Contact forces on a line: energy bounds for AABBC with masses 1 : 1 : 1

Particles on a continuous line, at zero total momentum, have H = Σpᵢ²/2mᵢ − Σgᵢⱼ δ(xᵢ − xⱼ), with ħ = 1, masses m_A = 1, m_B = 1 and m_C = 1, and couplings g_AA = 0, g_AB = 1, g_AC = 0, g_BB = 2 and g_BC = 2. Like particles are bosons. Bound the bottom E of the spectrum of AABBC, and test its stability.

Bounds given as decimals are rounded outwards (lower ones down, upper ones up), and decimal values of ε down. Percentages come from the printed numbers.

Pairs. If the kinetic energy is shared out as Σaᵢⱼpᵢⱼ², with pᵢⱼ conjugate to xᵢ − xⱼ, each attractive pair contributes at least −g²/4a. With μ the reduced mass, the naive a = 1/(8μ) drops the pairs' overall motion, and Hall and Post's a = (mᵢ + mⱼ)/(2μΣm) does not. Their optimized version also mixes spectators' momenta into each pᵢⱼ (particles are numbered alphabetically). Percentages are gaps to the best upper bound, relative to its size.
The attractive pairs AB, BB and BC get a = (1/4, 1/4, 1/4) and E ≥ 4 × (−1) − 4 + 2 × (−4) = −16 (165%), or a = (2/5, 2/5, 2/5) and E ≥ 4 × (−5/8) − 5/2 + 2 × (−5/2) = −10 (66%). With p₁₃ = (p₁ − p₃)/2 − (33/134)p₂ − (35/134)p₄ − (39/134)p₅, p₃₄ = (p₃ − p₄)/2 and p₃₅ = (p₃ − p₅)/2 + (3/34)(p₁ + p₂) + (1/34)p₄, the shares can be a = (0.44633, 0.61979, 0.62855), rounded down, and E ≥ −7.036 (17%).

Orderings. Cut space into the orderings of the particles, and split each contact's g into shares y and y′ for the two orderings that meet there. In one ordering, give the particles numbers u that step up by y from left to right. Completing the squares |∂ᵢΨ + 2mᵢuᵢΨ|², with Σmu shifted to 0, absorbs those shares and leaves the energy ε = −2[Σmu² − (Σmu)²/Σm], so E ≥ min ε. One choice is y = g/2. Another is Barta's, 2mᵢuᵢ = −∂ᵢ ln ψ for ψ = exp(−Σκᵢⱼ|xᵢ − xⱼ|) with κ = μg, and then ε is ψ's local energy. Mirror images are counted together.
Here κ = 0 (AA), 1/2 (AB), 0 (AC), 1 (BB) and 1 (BC).
ordering | ε for y = g/2 | 2mu from ψ | its ε
AABBC | −47/5 | −1, −1, −1, 1, 2 | −4
AABCB | −47/5 | −1, −1, −1, 0, 3 | −6
AACBB | −32/5 | −1, −1, −2, 1, 3 | −8
ABABC | −37/5 | −1, −2, 0, 1, 2 | −5
ABACB | −22/5 | −1, −2, 0, 0, 3 | −7
ABBAC | −33/5 | −1, −2, 0, 1, 2 | −5
ABBCA | −52/5 | −1, −2, 0, 2, 1 | −5
ABCAB | −27/5 | −1, −2, 0, 0, 3 | −7
ABCBA | −13 | −1, −2, 0, 2, 1 | −5
ACABB | −17/5 | −1, −2, −1, 1, 3 | −8
ACBAB | −32/5 | −1, −2, 0, 0, 3 | −7
BAABC | −23/5 | −3, 0, 0, 1, 2 | −7
BAACB | −12/5 | −3, 0, 0, 0, 3 | −9
BABAC | −17/5 | −3, 0, 0, 1, 2 | −7
BACAB | −1 | −3, 0, 0, 0, 3 | −9
BBAAC | −17/5 | −3, −1, 1, 1, 2 | −8
Halving is limited by ABCBA, where u = (0, 1/2, 3/2, 5/2, 3) and E ≥ −2[71/4 − (15/2)²/5] = −13 (116%). Barta's choice is limited by BAACB, and gives E ≥ −9 (49%).

Best shares. Maximizing min ε, with y + y′ ≥ g at each contact, is a convex problem, whose solution is rounded here. The last column compares its multipliers with the orderings' probabilities in the best one-term trial state, each rounded so that they add up to 1.
ordering | y | ε | probability
AABBC | 0, 0.087, 1, 0.867 | −6.101 | 0.091 / 0.106
AABCB | 0, 0.031, 0.829, 1.133 | −6.099 | 0.086 / 0.087
AACBB | 0, −0.358, 1.171, 1 | −6.095 | 0.085 / 0.073
ABABC | −0.184, 0.913, 0.428, 0.797 | −6.098 | 0.069 / 0.075
ABACB | −0.207, 0.969, 0.049, 1.203 | −6.106 | 0.064 / 0.062
ABBAC | −0.178, 1, 0.572, 0.455 | −6.096 | 0.068 / 0.075
ABBCA | −0.169, 1, 1.023, −0.455 | −6.097 | 0.118 / 0.133
ABCAB | −0.238, 1.056, −0.049, 1.221 | −6.095 | 0.066 / 0.064
ABCBA | −0.221, 0.977, 0.977, −0.221 | −6.105 | 0.057 / 0.069
ACABB | −0.351, 0.358, 0.812, 1 | −6.101 | 0.061 / 0.051
ACBAB | −0.413, 0.944, 0.188, 1.169 | −6.098 | 0.069 / 0.062
BAABC | 1.184, 0, 0.472, 0.742 | −6.097 | 0.040 / 0.035
BAACB | 1.207, 0, 0.004, 1.258 | −6.098 | 0.035 / 0.029
BABAC | 1.178, 0.183, 0.528, 0.413 | −6.098 | 0.039 / 0.035
BACAB | 1.238, −0.004, −0.004, 1.238 | −6.092 | 0.018 / 0.015
BBAAC | 1, 0.817, 0, 0.351 | −6.100 | 0.034 / 0.029
So E ≥ −6.106, and with six decimals in y, E ≥ −6.099 (1.1%, 0.1 s).

Upper bounds. The state exp(−Σ c × gap between neighbours) is continuous if each rate c depends only on the two groups that the gap separates, and an ordering then has weight Π1/c, as does its mirror image.
Barta's ψ has c = 1 (A|ABBC), 3 (B|AABC), 2 (C|AABB), 2 (AA|BBC), 3 (AB|ABC), 3 (AC|ABB), 4 (BB|AAC) and 3 (BC|AAB), and the weighted mean of its ε gives E ≤ −53/9. Rates (1.3, 2.8, 2.3, 2.2, 3.1, 3.2, 3.8, 3.2) give −5.997, and a sum of six such terms gives −6.030 (10 s).

Result. The same method bounds the fragments, whose energies are the break-up thresholds. For the whole cluster, −6.099 ≤ E ≤ −6.030. The thresholds obey E(ABBC) ≥ −5.029, E(BBC) + E(AA) ≥ −4.000, E(AABB) ≥ −2.835 and E(ABB) + E(AC) ≥ −1.884, and the rest are no lower than the last, so AABBC is stable by at least 1.0.